A moment hierarchy for spins 3/2 on a cage of 20 corner-sharing triangles

All 30 sites have spin s = 3/2. H = Σ J Sᵢ·Sⱼ over 60 bonds:
J = 1 on the path 1–2–…–30, 1–3, 1–25, 1–26, 2–21, 2–24, 3–5, 4–13, 4–30, 5–7, 6–19, 6–20, 7–9, 8–11, 8–12, 9–17, 10–15, 10–17, 11–15, 12–14, 13–30, 14–16, 16–18, 18–29, 19–29, 20–22, 21–24, 22–27, 23–25, 23–27, 26–28, 28–30
It has 1.2×10¹⁸ states and 12 site symmetries. Enclose its ground-state energy E₀.

Bounds are rounded outwards (lower ones down, upper ones up). Gaps and percentages come from the printed bounds.

Luttinger–Tisza. The matrix J has det(x − J) = (x + 2)¹¹(x − 4)(x³ − 2x² − 4x + 4)(x³ − 4x² + 4)(x³ − 4x² + 3x + 1)²(x³ − 2x² − x + 1)². Its lowest eigenvalue is −2 (11-fold), so J + μ ⪰ 0 for μ = 2. Then H + ½Σ μSᵢ² is a sum of squares, and E₀ ≥ −½Σ μ s(s+1) = −½(30×2×3.75) ≥ −112.500. With s² instead, unentangled states have ⟨H⟩ ≥ −67.500.

Or split H into solvable pieces and their symmetry images, and add up the minima. S(A) sums the spins on the sites A:
  0.5 S(1,2,3)² ≥ 0.5×(1/2)×(3/2) = 0.375; likewise S(7,8,9)², S(12,13,14)², S(16,17,18)², S(20,21,22)² and S(26,27,28)²
  0.5 S(1,25,26)² ≥ 0.5×(1/2)×(3/2) = 0.375; likewise S(2,21,24)², S(8,11,12)², S(9,10,17)², S(14,15,16)² and S(22,23,27)²
  0.5 S(3,4,5)² ≥ 0.5×(1/2)×(3/2) = 0.375; likewise S(4,13,30)², S(5,6,7)², S(6,19,20)², S(18,19,29)² and S(28,29,30)²
  0.5 S(10,11,15)² ≥ 0.5×(1/2)×(3/2) = 0.375; likewise S(23,24,25)²
Subtract the squares' s(s+1) terms, 30×3.75 = 112.5. So E₀ ≥ 6×0.375 + 6×0.375 + 6×0.375 + 2×0.375 − 112.5 = −105. Luttinger–Tisza's optimum would make 0.5 S(1,25,26)² ≈ 0.00, below its minimum.

Matrix-product states of spin 0 keeping 10, 30, 100 and 300 multiplets (110 s) certify E₀ ≤ −82.453, −85.191, −86.027 and −86.310. From below, minimize ⟨H⟩ over moments that obey ⟨O†O⟩ ≥ 0 for O in a growing span of operators, and two commutator conditions that any ground state meets. Quadratics are Sᵢ·Sⱼ, Sᵢ×Sⱼ and the symmetric traceless tensors SᵢᵃSⱼᵇ (also with i = j). Gaps are relative to the best trial energy, −86.310:
  the identity and the 30 spins, which is Luttinger–Tisza with the best μ (46 moments, <0.1 s): E₀ ≥ −112.500, gap 30%
  + quadratics on the 60 bonds (707 moments, 0.6 s): E₀ ≥ −94.630, gap 9.6%
  + ⟨[H, Sᵢ·Sⱼ×Sₖ]⟩ = 0 on connected sites, where it needs no new moments (707 moments, 0.5 s): no gain at this precision
  + ⟨[O†, [H, O]]⟩ ≥ 0 on bonds (707 moments, 1 s): E₀ ≥ −93.888, gap 8.8%
So −3.1296 ≤ E₀/30 ≤ −2.8770. Entanglement gains at least −67.5 + 86.31 = 18.81, and the enclosure's width, 7.578, is 40% of that.

The quadratics gain 17.87 in reaching −94.630. That bound falls to −95.573 (5% of the gain lost) without Sᵢ·Sⱼ, falls to −111.185 (93% of the gain lost) without Sᵢ×Sⱼ and barely changes without the tensors.

Uncertified mean ⟨Sᵢ·Sⱼ⟩ in the last relaxation (trial state in brackets), for 96 of the 435 pairs:
  distance 1: −1.66 (−1.50) on 6 pairs like 1–2, −1.52 (−1.41) on 12 pairs like 1–3, −1.57 (−1.48) on 12 pairs like 1–25, −1.56 (−1.38) on 6 pairs like 1–26, −1.50 (−1.40) on 12 pairs like 3–4, −1.64 (−1.47) on 6 pairs like 4–5, −1.59 (−1.45) on 6 pairs like 10–11
  distance 2: 0.76 (0.71) on 12 pairs like 1–4
  distance 3: −0.25 (−0.06) on 12 pairs like 1–6
  distance 4: 0.05 (0.03) on 12 pairs like 1–8
The pieces' gap of 22% arises as the trial state's unrounded correlations give 0.5 S(1,2,3)² ≈ 1.31 against 0.375, 0.5 S(1,25,26)² ≈ 1.29 against 0.375, 0.5 S(3,4,5)² ≈ 1.35 against 0.375 and 0.5 S(10,11,15)² ≈ 1.27 against 0.375.

With ⟨H⟩ at most the trial energy, quadratics and commutators certify that in any ground state ⟨Sᵢ·Sⱼ⟩, averaged over the 6 pairs like 1–26, is in [−3.34, 1.83], which leaves its sign open. Likewise S(S+1) ≤ 116.5, so the total spin is at most 10.